Ten protons and ten neutrons in the 0h11/2 shell with a repulsion in J = 11 pairs alone: bounds on the lowest I = 5, T = 0 level

Ten protons and ten neutrons occupy one j = 11/2 orbit, a finite basis of 24 states. In MeV,
H = n₁₁,
where n_J counts the pairs of angular momentum J = 0, …, 11 (isospin 1 for even J, 0 for odd). The lowest level thus has as few J = 11 pairs as its quantum numbers permit. Bound E, the lowest of the five levels with total spin I = 5 and isospin T = 0.

Bounds are rounded outwards (lower ones down, upper ones up). The percentage comes from the printed numbers.

⟨H⟩ depends only on the mean n_J ≥ 0, so minimizing it under any conditions that every state obeys bounds E from below. There are 20·19/2 = 190 pairs, so E ≥ 190·0 = 0. Written as a sum over pairs, T² fixes Y = n₀ + n₂ + n₄ + n₆ + n₈ + n₁₀ at T(T + 1)/2 + 3·20·18/8 = 135. Likewise I² fixes X = 2 n₁ + 6 n₂ + 12 n₃ + 20 n₄ + 30 n₅ + 42 n₆ + 56 n₇ + 72 n₈ + 90 n₉ + 110 n₁₀ + 132 n₁₁ at I(I + 1) + 20·18·j(j + 1) = 30 + 12870 = 12900. These sum rules still give 0.000, at n₇ = 885/17, n₈ = 135 and n₉ = 50/17.

The square of the rank-k multipole operator (k = 2, …, 11) can't be negative. Recoupled into pairs, it is G_k = 20 + 2 Σ R_k(J) n_J ≥ 0, with R_k(J) = −12(−1)^J{11/2 11/2 J; 11/2 11/2 k} (a 6j symbol). The isovector one (k ≥ 1) is G′_k = 60 + 2 (Σ_(J even) − 3 Σ_(J odd)) R_k(J) n_J ≥ 0. The four holes form pairs too. In a channel of w = 2J + 1 (singlet) or 3(2J + 1) (triplet) states, reordering the operators counts h_J = n_J + w(1 − 2·20/24) ≥ 0 of them, so n₀ ≥ 2, n₁ ≥ 2, n₂ ≥ 10, n₃ ≥ 14/3, n₄ ≥ 18, n₅ ≥ 22/3, n₆ ≥ 26, n₇ ≥ 10, n₈ ≥ 34, n₉ ≥ 38/3, n₁₀ ≥ 42 and n₁₁ ≥ 46/3. The SO(5) quasi-spin Casimir gives n₀ = [(20 − v)(10 − v)/4 + t(t + 1)]/12 at seniority v and reduced isospin t. State counting allows (v, t) = (4, 0), so n₀ = 2.

Of these 34 inequalities the minimum violates 18. Each step imposes the violated one that raises the bound most. Only the closest runners-up are named, and bounds come from the unrounded minima.
1. Imposing n₁₁ ≥ 46/3 gives E ≥ 15.3333, at n₆ ≈ 35.51, n₇ = 119/3, n₈ ≈ 99.49 and n₁₁ = 46/3. In its place, n₀ ≥ 2 would give no gain, n₁ ≥ 2 would give no gain and n₂ ≥ 10 would give no gain.
2. Imposing n₀ ≥ 2 gains nothing, but moves the minimum to n₀ = 2, n₆ ≈ 30.71, n₇ = 119/3, n₈ ≈ 102.29 and n₁₁ = 46/3.
3. Imposing n₁ ≥ 2 gains nothing, but moves the minimum to n₀ = 2, n₁ = 2, n₆ = 244/9, n₇ = 113/3, n₈ = 953/9 and n₁₁ = 46/3.
4. Imposing n₂ ≥ 10 gains nothing, but moves the minimum to n₀ = 2, n₁ = 2, n₂ = 10, n₃ = 115/33, n₇ = 376/11, n₈ = 123 and n₁₁ = 46/3.
5. Imposing n₃ ≥ 14/3 gains nothing, but moves the minimum to n₀ = 2, n₁ = 2, n₂ = 10, n₃ = 14/3, n₇ = 535/17, n₈ = 123, n₉ = 26/17 and n₁₁ = 46/3.
6. Imposing n₄ ≥ 18 gains nothing, but moves the minimum to n₀ = 2, n₁ = 2, n₂ = 10, n₃ = 14/3, n₄ = 18, n₇ = 67/17, n₈ = 105, n₉ = 494/17 and n₁₁ = 46/3.
7. Imposing n₅ ≥ 22/3 gains nothing, but moves the minimum to n₀ = 2, n₁ = 2, n₂ = 10, n₃ = 14/3, n₄ = 18, n₅ = 22/3, n₈ ≈ 96.95, n₉ = 77/3, n₁₀ = 153/19 and n₁₁ = 46/3.
8. Imposing n₆ ≥ 26 gains nothing, but moves the minimum to n₀ = 2, n₁ = 2, n₂ = 10, n₃ = 14/3, n₄ = 18, n₅ = 22/3, n₆ = 26, n₈ = 958/19, n₉ = 77/3, n₁₀ = 543/19 and n₁₁ = 46/3.
9. Imposing n₇ ≥ 10 gains nothing, but moves the minimum to n₀ = 2, n₁ = 2, n₂ = 10, n₃ = 14/3, n₄ = 18, n₅ = 22/3, n₆ = 26, n₇ = 10, n₈ = 788/19, n₉ = 47/3, n₁₀ = 713/19 and n₁₁ = 46/3.
10. Imposing n₁₀ ≥ 42 gains nothing, but moves the minimum to n₀ = 157/36, n₁ = 2, n₂ = 10, n₃ = 14/3, n₄ = 18, n₅ = 22/3, n₆ = 26, n₇ = 10, n₈ ≈ 34.64, n₉ = 47/3, n₁₀ = 42 and n₁₁ = 46/3.
11. G₃ = 20 − (6006 n₀ + 4998 n₁ + 3198 n₂ + 1006 n₃ − 1058 n₄ − 2450 n₅ − 2730 n₆ − 1722 n₇ + 294 n₈ + 2358 n₉ + 2574 n₁₀ − 2178 n₁₁)/3003 is −3.14 there. Imposing G₃ ≥ 0 gains nothing, but moves the minimum to n₀ = 2, n₁ = 2, n₂ ≈ 12.26, n₃ = 14/3, n₄ = 18, n₅ = 22/3, n₆ = 26, n₇ ≈ 10.61, n₈ ≈ 34.74, n₉ ≈ 15.05, n₁₀ = 42 and n₁₁ = 46/3.
Now all 34 hold, and n₂ ≥ 10 and n₇ ≥ 10 are no longer tight. The linear program's multipliers give a certificate, in which no term after the first is negative in this sector. Using Σ n_J = 190,
H = 46/3 + h₁₁ ≥ 46/3.
Leaving out one group at a time, the linear program falls to 12.949 without the hole pairs, and can spare seniority, the G′_k, the even-rank G_k or the odd-rank G_k.

Trial states in this sector bound E from above. One of greatest G₂, with n_J ≈ 2.00, 2.24, 11.21, 4.91, 18.73, 7.70, 26.90, 10.17, 34.15, 13.66, 42.01, 16.33, gives E ≤ 16.327. The best I = 5, T = 0 vector in 196 determinants (0.1 s), with n_J ≈ 2.00, 2.13, 10.44, 4.82, 18.78, 7.59, 26.84, 11.27, 34.76, 13.86, 42.18, 15.33, gives E ≤ 15.3334. Before rounding, the best vector is within 10⁻⁶ MeV of the linear program (10 ms), so 15.3333 ≤ E ≤ 15.3334 MeV. The sum rules alone fell short by 1734% of the 0.8845 MeV of binding below 16.2179, the mean energy of all T = 0 states.

Nearby spins have these numbers of levels, lower bound and upper bound.
I | levels | linear program | E ≤
0 | 4 | 15.33 | 15.34
2 | 7 | 15.33 | 15.34
3 | 3 | 15.33 | 15.34
4 | 9 | 15.33 | 15.34
5 | 5 | 15.33 | 15.34
6 | 10 | 15.33 | 15.34
7 | 6 | 15.33 | 15.34
8 | 10 | 15.33 | 15.34
The lowest T = 0 level lies at or below 15.34. Run on all 19 possible spins, listed or not, the linear program leaves I ≤ 16 for it, the least bound among the rest being 15.52 at I = 17.